A ring of 21 squares around 2/5 of a flux quantum

· · A · · ·
B C D E F ·
G H ○ I J K
L ○ ○ M N O
P Q R S T U

A flux f = 2/5 threads the hole ○, and the lettered unit squares are field-free, with Neumann walls. Bound the lowest eigenvalue λ₁ of the continuum magnetic Laplacian.

Bounds, including those on the difference between two levels, are rounded outwards (lower ones down, upper ones up). Gaps and that difference come from the printed bounds.

For an upper bound, let ψ have constant modulus, and let its phase change only across the strips from the hole to the outside: L, Q and R of length 1; AD, CH and GH of length 2; IJK and MNO of length 3. They cross at right angles in H, and add like resistors, to Σ1/length = 31/6, so λ₁ ≤ (4π/5)²/(21×31/6) ≤ 0.0583.

From below, split ψ into its means on the squares and a remainder, which costs at least π². That gives 1/λ₁ ≤ 1/a + 1/π², where a is the lowest level of the squares' graph Laplacian, with the phase 4π/5 on PQ. Less 0.0271, that matrix has these Gaussian pivots:

square | neighbours | diagonal | pivot
A | D | 0.9729 | 0.973
B | C G | 1.9729 | 1.973
C | B D H | 2.9729 | 2.466
D | A C E | 2.9729 | 1.540
E | D F I | 2.9729 | 2.323
F | E J | 1.9729 | 1.542
G | B H L | 2.9729 | 2.325
H | C G | 1.9729 | 0.719
I | E J M | 2.9729 | 2.372
J | F I K N | 3.9729 | 2.594
K | J O | 1.9729 | 1.587
L | G P | 1.9729 | 1.093
M | I N S | 2.9729 | 2.393
N | J M O T | 3.9729 | 2.809
O | K N U | 2.9729 | 1.713
P | L Q | 1.9729 | 1.038
Q | P R | 1.9729 | 1.010
R | Q S | 1.9729 | 0.982
S | M R T | 2.9729 | 1.503
T | N S U | 2.9729 | 1.459
U | O T | 1.9729 | 0.00019

All 21 are positive, so a > 0.0271 and λ₁ ≥ 0.0270. On Crouzeix–Raviart triangles of diameter h:

h | edges | Liu's bound | linear Ritz | gap/Ritz | time
1 | 141 | 0.0295 | 0.0364 | 19% | 20 ms
1/2 | 534 | 0.0312 | 0.0340 | 8.2% | 40 ms
1/4 | 2076 | 0.0319 | 0.0331 | 3.6% | 80 ms
1/8 | 8184 | 0.03228 | 0.03271 | 1.3% | 0.4 s

Given Liu's bound on a higher level, Lehmann–Goerisch with quartic elements encloses two.

f | graph bound | given | λ₁ | λ₂ | strips' bound
1/12 | 0.00132 | λ₃ ≥ 0.353 | 0.001605 to 0.001606 | 0.1710 to 0.1711 | π²/3906 ≤ 0.00253
1/6 | 0.00528 | λ₃ ≥ 0.373 | 0.006356 to 0.006357 | 0.1548 to 0.1549 | 2π²/1953 ≤ 0.0102
1/4 | 0.0115 | λ₃ ≥ 0.398 | 0.01401 to 0.01402 | 0.1342 to 0.1343 | π²/434 ≤ 0.0228
1/3 | 0.0198 | λ₃ ≥ 0.425 | 0.02397 to 0.02398 | 0.1134 to 0.1135 | 8π²/1953 ≤ 0.0405
2/5 | 0.0270 | λ₃ ≥ 0.442 | 0.03248 to 0.03249 | 0.09888 to 0.09889 | 32π²/5425 ≤ 0.0583
5/12 | 0.0286 | λ₃ ≥ 0.446 | 0.03444 to 0.03445 | 0.09586 to 0.09588 | 25π²/3906 ≤ 0.0632
1/2 | 0.0331 | λ₃ ≥ 0.454 | 0.03989 to 0.03990 | 0.08797 to 0.08799 | 2π²/217 ≤ 0.0910

At f = 1/2 they avoid crossing by 0.0480 to 0.0481, and the lower quartic state has these probabilities, in percent and uncertified:

  ·   · 5.0   ·   ·   ·
2.1 2.9 4.7 6.4 7.3   ·
1.3 2.0   ○ 6.8 7.5 7.9
0.2   ○   ○ 6.5 7.3 7.9
0.1 0.9 2.9 5.5 7.0 7.8